Bounds on the spin states of ions of spin 1/2 and 1 joined by a ligand at 80°

The cluster has five orbitals and seven electrons, with model parameters in eV:
- ion A: orbital d₁ at ε = −3; U = 6
- ligand L: orbitals x and y at ε = −6; U = 3, J = 0.6
- ion B: orbitals d₁ and d₂ at ε = −7; U = 6, J = 1
Each atom has Σ εᵢnᵢ + U Σ nᵢ↑nᵢ↓, plus Kanamori's (U − 5J/2)nᵢnⱼ − 2J Sᵢ·Sⱼ + J(c†ᵢ↑c†ᵢ↓cⱼ↓cⱼ↑ + h.c.) for each pair of its orbitals. The hopping −t Σσ (c†ᵢσ cⱼσ + h.c.) has t = 0.39 for A(d₁)–L(x); t = −0.39 for B(d₁)–L(x); t = 0.46 for A(d₁)–L(y) and B(d₁)–L(y); t = −0.1 for A(d₁)–B(d₁).

E(S) is this finite model's lowest energy with total spin S, measured from −26 eV, the rounded minimum without hopping. Which spin is lowest, and how much of the Hilbert space does a proof need?

Bounds are rounded outwards (lower ones down, upper ones up, after a tiny safety margin that can shift even round values). Unless stated otherwise, differences and percentages come from the printed numbers.

Write n(s) for an atom with n electrons and spin s. The atomic multiplets used below are
- A: 0(0) at 0; 1(1/2) at −3; 2(0) at 0
- L: 2(1) at −10.8; 2(0) at −9.6 and −8.4; 3(1/2) at −12; 4(0) at −12
- B: 1(1/2) at −7; 2(1) at −11; 2(0) at −9; 3(1/2) at −8

Sort the states of spin S into classes by the multiplet on each atom. If a state's parts have lengths xₖ, then ⟨H⟩ ≥ Σ fₖxₖ² − 2Σ τₖₗxₖxₗ, where fₖ is class k's atomic energy and τₖₗ, for l < k, is the norm of the hopping between two classes. So this comparison matrix's lowest eigenvalue bounds E(S) from below. H also conserves the parity of the electron count in each of {A(d₁), L(x), L(y), B(d₁)} and B(d₂), so each parity sector can have its own matrix, and E(S) is at least the least of their bounds. Numerically a lowest state lies in (even, odd) for S = 1/2 and 3/2. There the matrix has 10 classes for S = 1/2 and four classes for S = 3/2.

class | A L B | f | τ to earlier rows, S = 1/2 | τ to earlier rows, S = 3/2 | x² at the bound, S = 1/2 | true weight
1 | 1(1/2) 4(0) 2(1) | 0 | – | – | 0.900 | 0.928
2 | 1(1/2) 4(0) 2(0) | 2 | – | no such state | 0.004 | <10⁻⁵
3 | 1(1/2) 3(1/2) 3(1/2) | 3 | 0.603 to 1, 0.603 to 2 | 0.603 to 1 | 0.049 | 0.035
4 | 2(0) 3(1/2) 2(1) | 3 | 0.603 to 1, 0.100 to 3 | 0.603 to 1, 0.100 to 3 | 0.040 | 0.035
5 | 2(0) 3(1/2) 2(0) | 5 | 0.603 to 2, 0.100 to 3 | no such state | 0.0004 | 0.00003
6 | 0(0) 4(0) 3(1/2) | 6 | 0.122 to 1, 0.0707 to 2, 0.853 to 3 | no such state | 0.002 | 0.0006
7 | 2(0) 4(0) 1(1/2) | 7 | 0.122 to 1, 0.0707 to 2, 0.739 to 4, 0.426 to 5 | no such state | 0.002 | 0.0004
8 | 2(0) 2(1) 3(1/2) | 7.2 | 0.603 to 3, 0.302 to 4, 0.522 to 5 | 0.603 to 3, 0.603 to 4 | 0.0007 | 0.0002
9 | 2(0) 2(0) 3(1/2) | 8.4 | 0.603 to 3, 0.522 to 4, 0.302 to 5 | no such state | 0.0008 | 0.0005
10 | 2(0) 2(0) 3(1/2) | 9.6 | 0.603 to 3, 0.522 to 4, 0.302 to 5 | no such state | 0.0006 | 0.00002

With their entries unrounded, the matrices' lowest eigenvalues are at least −0.2795 and −0.2392. Next, keep all states below a cut in f. Alone they give an upper bound. Keeping their coupling to the rest, whose own block is replaced by floors from its comparison matrix, gives a lower bound. For S = 1/2 the cuts keep 1, 3, 18 and 32 of 40 states. The last row is a verified diagonalization, and the others took 0.1 s in all.

method | E(1/2) | E(3/2)
classes by charge alone | ≥ −0.3983 | ≥ −0.2406
classes by multiplet | ≥ −0.2914 | ≥ −0.2406
classes by multiplet and parity | ≥ −0.2795 | ≥ −0.2392
cut at 1 eV | [−0.280, 0.001] | [−0.240, 0.001]
cut at 3 eV | [−0.280, 0.001] | [−0.240, 0.001]
cut at 6 eV | [−0.2388, −0.2262] | [−0.2311, −0.2246]
cut at 10 eV | [−0.2388, −0.2387] | [−0.2311, −0.2310]
all states | [−0.23872, −0.23871] | [−0.23107, −0.23106]

For S = 1/2 the multiplet bound in the sector shown misses the last row's upper end by 0.04079 eV, or 17% of |E(1/2)|, which measures the gain from hopping. Making the true state's couplings between classes all negative accounts for <0.1% of the unrounded slack; that part is interference around loops of classes. The ground state is a doublet, and the quartet is 7.64 to 7.66 meV higher. Given its upper bound, the rows down to the cut at 6 eV already exclude the other spin shown.

With every hopping scaled, the bound by multiplet and parity and a numerical eigenvector give these brackets.

factor | E(1/2) | E(3/2) | width/|E(1/2)|
0.25 | [−0.01582, −0.01543] | [−0.01524, −0.01508] | 2.5%
0.5 | [−0.0652, −0.0613] | [−0.0610, −0.0597] | 6.4%
1.5 | [−0.675, −0.514] | [−0.519, −0.495] | 31%
2 | [−1.257, −0.868] | [−0.878, −0.832] | 45%